A particle in a polyiamond of 45 triangles

·· ·· ·· ·· ·· ▲A ·· ▲B ·· ·· ·· ·· ·· ··
·· ·· ·· ▼C ▲D ▼E ▲F ▼G ▲H ·· ·· ·· ▲I ▼J
·· ·· ▼K ▲L ▼M ▲N ▼O ▲P ▼Q ▲R ·· ▲S ▼T ··
▲U ▼V ▲W ▼X ▲Y ▼Z ▲a ▼b ▲c ▼d ▲e ▼f ·· ··
·· ·· ▼g ▲h ▼i ▲j ▼k ▲l ▼m ▲n ▼o ▲p ·· ··
·· ·· ·· ·· ·· ·· ·· ▼q ▲r ▼s ·· ·· ·· ··

These equilateral triangles of side 1 are joined along their common edges. Bound the lowest eigenvalue λ₁ of the continuum −∇² with hard walls. How much must be known about the higher levels?

Bounds are rounded outwards (lower ones down, upper ones up), and the tabulated levels μ are rounded down and Ritz values up. Gaps come from the printed bounds.

The area is 45√3/4, so Faber–Krahn gives λ₁ ≥ 0.9324. Along the three lattice directions, chord lengths ℓ are at most (6, 5, 5) in Z and e; (5, 5, 5) in n and o; (6, 5, 4) in a and b. Each chord costs at least π²/ℓ², |∇ψ|² is 2/3 of the three squared derivatives' sum, and no triangle, listed or not, has a smaller Σ1/ℓ² than the first, so λ₁ ≥ (2π²/3)(1/36 + 1/25 + 1/25) ≥ 0.7091.

Crouzeix–Raviart functions are linear on each triangle and match only at edge midpoints. Their lowest level μ obeys μu = 16u − 4s, where s sums u over the other edges of an edge's two triangles. By Collatz–Wielandt, the largest s/u for any positive u on the 54 inner edges bounds μ from below:

edge | u | s | s/u ≤
AE | 25 | 43 + 50 = 93 | 3.720
BG | 20 | 46 + 28 = 74 | 3.700
CD | 27 | 43 + 56 = 99 | 3.667
DE | 43 | 25 + 27 + 56 + 50 = 158 | 3.675
DM | 56 | 27 + 43 + 58 + 79 = 207 | 3.697
EF | 50 | 25 + 43 + 46 + 72 = 186 | 3.720
FG | 46 | 20 + 50 + 72 + 28 = 170 | 3.696
FO | 72 | 50 + 46 + 88 + 84 = 268 | 3.723
GH | 28 | 20 + 46 + 35 = 101 | 3.608
HQ | 35 | 28 + 65 + 37 = 130 | 3.715
IJ | 1 | 2 | 2.000
IT | 2 | 1 + 3 = 4 | 2.000
KL | 30 | 58 + 51 = 109 | 3.634
LM | 58 | 56 + 30 + 51 + 79 = 216 | 3.725
LX | 51 | 30 + 58 + 41 + 61 = 190 | 3.726
MN | 79 | 56 + 58 + 88 + 91 = 293 | 3.709
NO | 88 | 72 + 79 + 91 + 84 = 326 | 3.705
NZ | 91 | 79 + 88 + 80 + 91 = 338 | 3.715
OP | 84 | 72 + 88 + 65 + 86 = 311 | 3.703
PQ | 65 | 35 + 84 + 86 + 37 = 242 | 3.724
Pb | 86 | 84 + 65 + 90 + 81 = 320 | 3.721
QR | 37 | 35 + 65 + 37 = 137 | 3.703
Rd | 37 | 37 + 60 + 40 = 137 | 3.703
ST | 3 | 2 + 7 = 9 | 3.000
Sf | 7 | 3 + 21 = 24 | 3.429
UV | 5 | 18 | 3.600
VW | 18 | 5 + 41 + 20 = 66 | 3.667
WX | 41 | 51 + 18 + 20 + 61 = 150 | 3.659
Wg | 20 | 18 + 41 + 13 = 72 | 3.600
XY | 61 | 51 + 41 + 80 + 55 = 227 | 3.722
YZ | 80 | 91 + 61 + 55 + 91 = 298 | 3.725
Yi | 55 | 61 + 80 + 28 + 35 = 204 | 3.710
Za | 91 | 91 + 80 + 90 + 76 = 337 | 3.704
ab | 90 | 86 + 91 + 76 + 81 = 334 | 3.712
ak | 76 | 91 + 90 + 45 + 56 = 282 | 3.711
bc | 81 | 86 + 90 + 60 + 65 = 301 | 3.717
cd | 60 | 37 + 81 + 65 + 40 = 223 | 3.717
cm | 65 | 81 + 60 + 54 + 47 = 242 | 3.724
de | 40 | 37 + 60 + 21 + 30 = 148 | 3.700
ef | 21 | 7 + 40 + 30 = 77 | 3.667
eo | 30 | 40 + 21 + 32 + 17 = 110 | 3.667
gh | 13 | 20 + 28 = 48 | 3.693
hi | 28 | 55 + 13 + 35 = 103 | 3.679
ij | 35 | 55 + 28 + 45 = 128 | 3.658
jk | 45 | 76 + 35 + 56 = 167 | 3.712
kl | 56 | 76 + 45 + 54 + 33 = 208 | 3.715
lm | 54 | 65 + 56 + 33 + 47 = 201 | 3.723
lq | 33 | 56 + 54 + 12 = 122 | 3.697
mn | 47 | 65 + 54 + 32 + 24 = 175 | 3.724
no | 32 | 30 + 47 + 24 + 17 = 118 | 3.688
ns | 24 | 47 + 32 + 10 = 89 | 3.709
op | 17 | 30 + 32 = 62 | 3.648
qr | 12 | 33 + 10 = 43 | 3.584
rs | 10 | 24 + 12 = 36 | 3.600

So μ ≥ 16 − 4×190/51 = 56/51, from LX. Liu's bound 1/λ₁ ≤ 1/μ + (0.1893h)² allows for what such functions miss on triangles of side h. With h = 1 it gives λ₁ ≥ 1.056. From above, take a continuous piecewise linear ψ with these values on the lattice with h = 1/2, where dots lie on the wall:

                         ·       ·
                       ·   ·   ·   ·
             ·   ·   ·   2   ·   2   ·               ·   ·   ·
               ·   2   6   7   7   5   ·           ·   0   ·
         ·   ·   ·   8  12  13  12   7   ·       ·   0   ·
           ·   3   8  14  17  17  14   8   ·   ·   0   ·
     ·   ·   ·   8  14  18  20  19  14   7   ·   0   ·
   ·   0   2   6  11  16  19  19  17  13   7   2   ·
 ·   ·   ·   3   7  11  14  16  16  14  10   5   ·
           ·   3   5   7   9  11  11   9   5   2   ·
             ·   ·   ·   ·   ·   6   6   4   ·   ·   ·
                               ·   3   2   ·
                                 ·   ·   ·

With Σψ² = 6913 and Σψψ′ = 18951 over neighbouring pairs, λ₁ ≤ 32(20739 − 18951)/(20739 + 18951) ≤ 1.442. On finer meshes, the same two methods give:

h | edges | μ | lower | upper | gap/upper | time
1/2 | 243 | 1.274 | 1.259 | 1.430 | 12% | 10 ms
1/4 | 1026 | 1.315 | 1.311 | 1.373 | 4.5% | 20 ms
1/8 | 4212 | 1.331 | 1.330 | 1.354 | 1.8% | 60 ms
1/16 | 17064 | 1.337353 | 1.3371 | 1.3464 | 0.69% | 0.8 s (also bounding λ₂ to λ₅)

The finest mesh also proves λ₂ ≥ ρ = 2.77. For a normalized trial state u of energy Λ < ρ and a field σ with div σ = −Λu, let η² = ∫|σ − ∇u|². Lehmann–Goerisch gives 1/λ₁ ≤ 1/Λ + ρη²/(Λ²(ρ − Λ)).

degree | triangles | η² | lower | upper Λ | gap/upper | time
2 | 180 | 0.017 | 1.321 | 1.354 | 2.4% | 20 ms
4 | 180 | 0.0043 | 1.3360 | 1.3444 | 0.62% | 40 ms
2 | 360, graded | 0.0023 | 1.3392 | 1.34372 | 0.34% | 30 ms
4 | 540, graded | 2.03×10⁻⁵ | 1.341690 | 1.341730 | 0.0030% | 80 ms

Keep degree 4 without grading, whose lowest Ritz values are 1.3444, 2.797, 3.570 and 5.101. With n states, ρ must bound level n + 1 and exceed the n-th of these.

n | source of ρ | ρ | λ₁ ≥ | gap/1.3444
1 | two equal discs (Krahn–Szegő) | 1.86 | 1.329 | 1.1%
1 | h = 1/2 | 2.55 | 1.3353 | 0.68%
1 | h = 1/4 | 2.70 | 1.3358 | 0.64%
1 | h = 1/16 | 2.77 | 1.3360 | 0.62%
2 | h = 1/16 | 3.55 | 1.3374 | 0.52%
4 | h = 1/16 | 5.65 | 1.3386 | 0.43%